Rydberg blockade on a 14-site fragment of the body-centred cubic lattice, at detuning Δ = 1.5

Among 14 atoms, the blockaded pairs are 1–4, 1–5, 1–8, 1–9, 2–5, 2–6, 2–9, 2–10, 3–6, 3–7, 3–10, 3–11, 4–12, 5–12, 5–13, 6–13, 6–14, 7–14, 8–12, 9–12, 9–13, 10–13, 10–14, 11–14. No such pair may be doubly excited. In units of half the Rabi frequency, H = −Σ σˣᵢ − Δk on the allowed configurations, where k counts excited atoms and Δ = 1.5. Bound the lowest energy E₀.

Bounds, including those on Hψ/ψ, ⟨k⟩ and the cliques' levels, are rounded outwards (lower ones down, upper ones up). Widths come from the printed bounds.

Keeping the blockade only inside the cliques {1,4}, {2,9}, {3,10}, {5}, {6,13}, {7,14}, {8,12}, {11} enlarges the space, which can only lower the energy. Each clique is then a superatom whose drive grows as √size, with lowest level −(1.5 + √(2.25 + 4×2))/2 > −2.351 and −(1.5 + √(2.25 + 4×1))/2 = −2, so E₀ ≥ −6×2.351 − 2×2 = −18.106.

Off-diagonal elements are ≤ 0, so E₀ ≥ min Hψ/ψ for any ψ > 0 (Barta). The N(k) configurations with k excitations leave at most F(k) atoms free to be excited. Take ψ = 1.3ᵏ. Then Hψ/ψ (last column) is lowest for an excited set that leaves the most free:
k | N | such a set | its free atoms | F | −k/1.3 − 1.5k − 1.3F ≥
0 | 1 | {} | {1…14} | 14 | −18.2
1 | 14 | {4} | {2,3,5…11,13,14} | 11 | −16.57
2 | 67 | {4,8} | {2,3,5,6,7,9,10,11,13,14} | 10 | −17.54
3 | 140 | {4,5,8} | {3,6,7,9,10,11,14} | 7 | −15.91
4 | 151 | {4,5,8,9} | {3,6,7,10,11,14} | 6 | −16.88
5 | 92 | {4…8} | {9,10,11} | 3 | −15.25
6 | 34 | {4…9} | {10,11} | 2 | −16.22
7 | 8 | {4…10} | {11} | 1 | −17.19
8 | 1 | {4…11} | {} | 0 | −18.16
So this ψ gives E₀ ≥ −18.20. From above, ψ = 2.5ᵏ weights the rows by N×6.25ᵏ, mostly k = 4 (2.7%), k = 5 (10.3%), k = 6 (23.9%), k = 7 (35.1%) and k = 8 (27.5%). The unrounded weights give ⟨k⟩ ≥ 6.729, so E₀ ≤ −(1.5 + 2/2.5)⟨k⟩ ≤ −15.47.

Now let ψ be any function of k. Barta gives E₀ ≥ −16.33 if every ratio r(k) = ψ(k+1)/ψ(k) has F(k)r(k) ≤ 16.33 − 1.5k − k/r(k−1). Rounding each down:
  r(0) = 16.33/14 → 1.166
  r(1) = (16.33 − 1.5 − 1/1.166)/11 → 1.27
  r(2) = (16.33 − 3 − 2/1.27)/10 → 1.175
  r(3) = (16.33 − 4.5 − 3/1.175)/7 → 1.325
  r(4) = (16.33 − 6 − 4/1.325)/6 → 1.218
  r(5) = (16.33 − 7.5 − 5/1.218)/3 → 1.574
  r(6) = (16.33 − 9 − 6/1.574)/2 → 1.759
  r(7) = (16.33 − 10.5 − 7/1.759)/1 → 1.85
and finally 16.33 − 12 − 8/1.85 ≈ 0.0057 ≥ 0. This is a tridiagonal eigenproblem with squared off-diagonals (k+1)F(k) = 14, 22, 30, 28, 30, 18, 14, 8. Rayleigh's upper bound replaces F(k) by its mean (k+1)N(k+1)/N(k), giving 14, 2²×67/14 ≈ 19.1, 3²×140/67 ≈ 18.8, 4²×151/140 ≈ 17.3, 5²×92/151 ≈ 15.2, 6²×34/92 ≈ 13.3, 7²×8/34 ≈ 11.5, 8²×1/8 ≈ 8.00.

Or each excited atom brings its own factor:
atoms | neighbours | factor | true occupation ≈
4, 7, 8, 11 | 4: {1,12} | 1.58 | 0.80
1, 3, 12, 14 | 1: {4,5,8,9} | 0.74 | 0.0001
2, 13 | 2: {5,6,9,10} | 0.74 | 0.0001
5, 6, 9, 10 | 5: {1,2,12,13} | 1.58 | 0.80
Of the 508 configurations, none is worse than the first of these three:
  {1,2,3,12,13,14} excited, none free: −9 − 6/0.74 ≥ −17.109
  none excited, all free: −6×0.74 − 8×1.58 ≥ −17.080
  {4…11} excited, none free: −12 − 8/1.58 ≥ −17.064
So E₀ ≥ −17.109, against −18.20 with one factor.

Barta's and Rayleigh's bounds, each optimized separately, with parameters counted after symmetry and widths relative to the 4.0016 that driving provably gains below −12:
  ψ(k), from the two tridiagonal eigenvalues (8 parameters): [−16.3282, −15.4908], 21%
  a factor per excited atom (4 parameters): [−17.0736, −16.0015], 27%
  × a function of k (11 parameters): [−16.1262, −16.0015], 3.1%
  × a factor per free atom (15 parameters, 0.1 s): [−16.0068, −16.0016], 0.13%
  × second-neighbour pair factors (21 parameters): [−16.0047, −16.0016], 0.077%
  eigenvector (all 508 configurations): [−16.0017, −16.0016]

Elsewhere ψ(k) gives [−3.07, −2.87] at Δ = −4, [−9.55, −7.71] at Δ = 0, [−19.45, −18.95] at Δ = 2 and [−160.40, −160.39] at Δ = 20. For large Δ the ends approach −8Δ − 8/Δ and −8Δ − 8.00/Δ.